Randomly cut springs in a harmonic star lattice: the zero-point energy

Atoms of mass 1 on the infinite star lattice (the 3.12.12 tiling, whose triangles are joined by link bonds) have one displacement x each. A site has 2 triangle bonds and 1 link bond. A bond costs ½K(x_i − x_j)², with K = 4 (triangle) and 1 (link). Independently, with probability 1/2, each link bond is removed.
Bound the quantum ground-state energy per atom, e, with ħ = 1.

Bounds and ranges, including those in percent, are rounded outwards (lower ends down, upper ends up). Gaps and other percentages come from the printed bounds.

Let ξ = 1 or 0 be the factor on a link bond's stiffness, so that ξ_k = ⟨ξᵏ⟩ = 1/2 for every k ≥ 1. With D the force-constant matrix in mass-weighted coordinates, e = ½ tr √D per atom. This is 1.354642 to 1.354687 if every ξ = 1, and 1.154700 to 1.154703 if every ξ = 0. It is jointly concave in the ξ's and, as a trace norm, jointly convex in their square roots. By Jensen's inequality, the uniform crystal with ξ = 1/2 gives e ≤ 1.2882, and that with ξ = 1/4 = ⟨√ξ⟩² gives e ≥ 1.2447. Raising one ξ lowers D^(−1/2), and with it the slope of e in any other, so e is also concave in the probability. Two pure domains thus give e ≥ 1/2 × 1.354642 + 1/2 × 1.154700 ≥ 1.2546.

At most μ₀ = 1 mode per atom can have ω > 0. The moments μ_k = tr Dᵏ per atom are sums over closed walks on the springs. Staying on one has the weight K(1/m_i + 1/m_j), and stepping to another at the same atom ±K/m. Using one link bond j times brings a factor ξ_j:
μ₁ = 8 + ξ₁ = 17/2
μ₂ = 96 + 16ξ₁ + 2ξ₂ = 105
μ₃ = 1152 + 288ξ₁ + 48ξ₂ + 4ξ₃ = 1322
μ₄ = 13824 + 4608ξ₁ + 1024ξ₂ + 64ξ₁² + 128ξ₃ + 8ξ₄ = 16724

Now 2e sums ω over the modes, and μ_k sums ω²ᵏ. By Hölder's inequality, e ≤ ½√(μ₀μ₁) ≤ 1.4578 and e ≥ ½√(μ₁³/μ₂) ≥ 1.2092. Polynomials that are nonnegative for ω ≥ 0 and have no odd power beyond ω, summed over the modes, do better:
(ω − 1)²(ω − 3.5)²(ω² + 9ω + 23.75) = ω⁶ − 30ω⁴ + 375.9375ω² − 637.875ω + 290.9375 ≥ 0, so 1275.75e ≤ 290.9375μ₀ + 375.9375μ₁ − 30μ₂ + μ₃, or e ≤ 1.3000.
ω(ω − 2)²(ω − 3.5)²(596ω³ + 6556ω² + 25589ω + 37268) = 596ω⁸ − 20154ω⁶ + 246757.25ω⁴ − 1615775ω² + 1826132ω ≥ 0, so 3652264e ≥ 1615775μ₁ − 246757.25μ₂ + 20154μ₃ − 596μ₄, or e ≥ 1.2322.

Such polynomials with n double roots need the moments up to μ_2n, and the best roots are Gauss nodes. The moments are exact, from an expansion in the fluctuations of ξ with the listed number of terms.
n | μ_2n/μ_(2n−1) | terms | e ≥ | e ≤ | gap/upper bound | seconds from n − 1 to n
2 | 12.7 | 18 | 1.234 | 1.295 | 4.7% | 0.002
3 | 12.7 | 48 | 1.2595 | 1.2871 | 2.1% | 0.002
4 | 12.8 | 118 | 1.2613 | 1.2778 | 1.3% | 0.003
5 | 12.9 | 277 | 1.2651 | 1.2766 | 0.90% | 0.004
6 | 13.0 | 632 | 1.2655 | 1.2739 | 0.66% | 0.005
8 | 13.2 | 3199 | 1.2669 | 1.2721 | 0.41% | 0.02
10 | 13.4 | 15534 | 1.2674 | 1.2711 | 0.29% | 0.08
12 | 13.5 | 74237 | 1.26771 | 1.27046 | 0.22% | 0.4
14 | 13.6 | 347441 | 1.26787 | 1.27005 | 0.17% | 2
16 | 13.7 | 1605199 | 1.26795 | 1.26969 | 0.14% | 12
In all, 1.26795 ≤ e ≤ 1.26969.

The random mixture lies 1.0% to 1.2% above two pure domains. At other probabilities, with n = 15:
probability | μ₁ | μ₂ | e ≥ | e ≤ | excess over domains
0.1 | 8.9 | 112.2 | 1.339544 | 1.339826 | 0.36% to 0.39%
0.25 | 8.75 | 109.5 | 1.31515 | 1.31589 | 0.80% to 0.87%
0.75 | 8.25 | 100.5 | 1.21357 | 1.21509 | 0.7% to 0.9%
0.9 | 8.1 | 97.8 | 1.17868 | 1.17905 | 0.33% to 0.38%